Five neutrons in the 0i13/2 shell with pairing and a quadrupole force: bounds on the lowest I = 19/2 level

Five neutrons occupy one j = 13/2 orbit, a finite basis of 14 states, as in the simplest model of ¹⁸⁷Pb on a ¹⁸²Pb core. In MeV,
H = −3 n₀ − 0.82 n₂ − 0.44 n₄ + 0.02 n₆ + 0.41 n₈ + 0.48 n₁₀ − 0.05 n₁₂,
where n_J counts the pairs of angular momentum J = 0, 2, …, 12. The pair energies are those of a quadrupole–quadrupole attraction, rounded, with a further 2 MeV of attraction for J = 0. Bound E, the lowest of the seven levels with total spin I = 19/2.

Bounds are rounded outwards (lower ones down, upper ones up), and the certificate's collected terms down. Gaps and percentages come from the printed numbers.

⟨H⟩ depends only on the mean n_J ≥ 0, so minimizing it under any conditions that every state obeys bounds E from below. There are 5·4/2 = 10 pairs, so E ≥ 10·(−3) = −30. Written as a sum over pairs, I² fixes X = 6 n₂ + 20 n₄ + 42 n₆ + 72 n₈ + 110 n₁₀ + 156 n₁₂ at I(I + 1) + 5·3·j(j + 1) = 399/4 + 2925/4 = 831. These sum rules give −14.2856, at n₀ = 243/52 and n₁₂ = 277/52.

The square of the rank-k multipole operator (k = 2, …, 13) can't be negative. Recoupled into pairs, it is G_k = 5 + 2 Σ R_k(J) n_J ≥ 0, with R_k(J) = −14{13/2 13/2 J; 13/2 13/2 k} (a 6j symbol). With v particles unpaired (the seniority), the quasi-spin Casimir gives n₀ = (5 − v)(11 − v)/28. The levels divide into 1 with v = 3 and 6 with v = 5, so n₀ ≤ 4/7.

Of these 13 inequalities the minimum violates seven. Each step imposes the violated one that raises the bound most. Only the closest runners-up are named, and bounds come from the unrounded minima.
1. Imposing n₀ ≤ 4/7 gives E ≥ −5.4704, at n₀ = 4/7, n₂ ≈ 4.27 and n₁₂ ≈ 5.16. In its place, G₃ (which was −8.1) would give −6.9693, G₁₃ (which was −4.3) would give −7.2400 and G₅ (which was −8.6) would give −7.6097.
2. G₃ = 5 − (48620 n₀ + 31603 n₂ + 2105 n₄ − 19994 n₆ − 16654 n₈ + 10725 n₁₀ + 17303 n₁₂)/24310 is −5.4 there. Imposing G₃ ≥ 0 gives E ≥ −4.0439, at n₀ = 4/7, n₂ ≈ 0.0685, n₄ ≈ 4.63 and n₁₂ ≈ 4.73. In its place, G₁₃ (which was −1.7) would give −4.7390 and G₅ (which was −2.1) would give −4.9921.
3. G₄ = 5 + (7956 n₀ + 3519 n₂ − 2263 n₄ − 3006 n₆ + 1494 n₈ + 2349 n₁₀ − 3861 n₁₂)/3978 is −1.02 there. Imposing G₄ ≥ 0 gives E ≥ −3.9122, at n₀ = 4/7, n₂ ≈ 0.881, n₄ ≈ 2.87, n₆ ≈ 1.03 and n₁₂ ≈ 4.65.
Now all 13 hold. For a certificate, subtract the conditions with rounded multipliers, collect terms, and give all 10 pairs the lowest coefficient:
H ≥ H − 2.01 (4/7 − n₀) − 0.408 G₃ − 0.129 G₄ − 0.00513 (X − 831)
≥ 0.429458 − 0.432000 n₀ − 0.434496 n₂ − 0.433886 n₄ − 0.433544 n₆ − 0.287316 n₈ + 0.019525 n₁₀ − 0.434675 n₁₂
≥ 0.429458 − 10·0.434675 ≥ −3.9173. The unrounded certificate, which isn't printed, proves the stronger −3.9122.
Leaving out one group at a time, the linear program falls to −5.7686 without seniority, to −5.4704 without the odd-rank G_k and to −4.0439 without the even-rank G_k.

Trial states in this sector bound E from above. The one of seniority 3, with n_J ≈ 0.57, 0.56, 0.89, 1.21, 2.35, 2.18, 2.24, gives E ≤ −0.6412. One of greatest G₂, with n_J ≈ 0.001, 1.42, 1.39, 1.60, 1.00, 1.30, 3.28, gives E ≤ −0.8780. The best I = 19/2 vector in 50 determinants (10 ms), with n_J ≈ 0.06, 1.30, 1.41, 1.56, 1.10, 1.36, 3.21, gives E ≤ −0.8940. The best vector's excess of 3.0233 MeV over −3.9173 comes from the certificate's terms (multiplier times value in the unrounded state), led by 2.01·0.511 for (4/7 − n₀) (34%), 0.408·2.22 for G₃ (30%), 0.4542·1.36 for n₁₀ (20%), 0.129·2.39 for G₄ (10%) and 0.147359·1.10 for n₈ (5%). The other 1% is rounding and smaller terms.

For O of the form a†a†a† (T1) or a†a†a (T2), the three-body terms of O†O + OO† ≥ 0 cancel, which leaves 34 matrix conditions on the n_J, of size ≤ 7. Step 3 violates twelve, above all T2 at rank 7/2. That one implies 68 n₀ + 46 n₂ + 19 n₄ + 18 n₆ + 53 n₈ + 122 n₁₀ − 75 n₁₂ ≥ 0, where step 3 has −196, and this cut alone gives −3.1687. With all 34, a minimum (uncertified) has n_J ≈ 0.57, 0.89, 1.99, 1.20, 0.61, 1.05, 3.69.
conditions | E ≥ | gap | time
sum rules | −14.2856 | 385% | <1 ms
linear program | −3.9122 | 87% | <1 ms
+ T1 | −3.7543 | 82% | 20 ms
+ T2 | −2.7202 | 52% | 40 ms
Gaps to the upper bound are shares of the 3.48 MeV spread of the pair energies. So −2.7202 ≤ E ≤ −0.8940 MeV, with the lower bound from the T2 row, whose own certificate isn't printed.

Nearby spins have these numbers of levels, two lower bounds and upper bound.
I | levels | linear program | + T1, T2 | E ≤
11/2 | 7 | −4.2403 | −3.1667 | −2.7221
13/2 | 8 | −5.7632 | −4.7282 | −3.8059
15/2 | 8 | −4.0968 | −2.9790 | −2.0579
17/2 | 8 | −4.0096 | −2.8568 | −2.1651
19/2 | 7 | −3.9122 | −2.7202 | −0.8940
21/2 | 8 | −3.8046 | −2.5692 | −1.2041
23/2 | 6 | −3.6867 | −2.4039 | −1.0308
25/2 | 6 | −3.5585 | −2.2242 | −0.8273
The ground state lies at or below −3.8059. Run on all 22 possible spins, listed or not, the linear program leaves 3/2 ≤ I ≤ 19/2 for it, the least bound among the rest being −3.8046 at I = 21/2. Adding T1 and T2 proves that I = 13/2, the least bound among the rest being −3.4201 at I = 27/2, where only the linear program was run.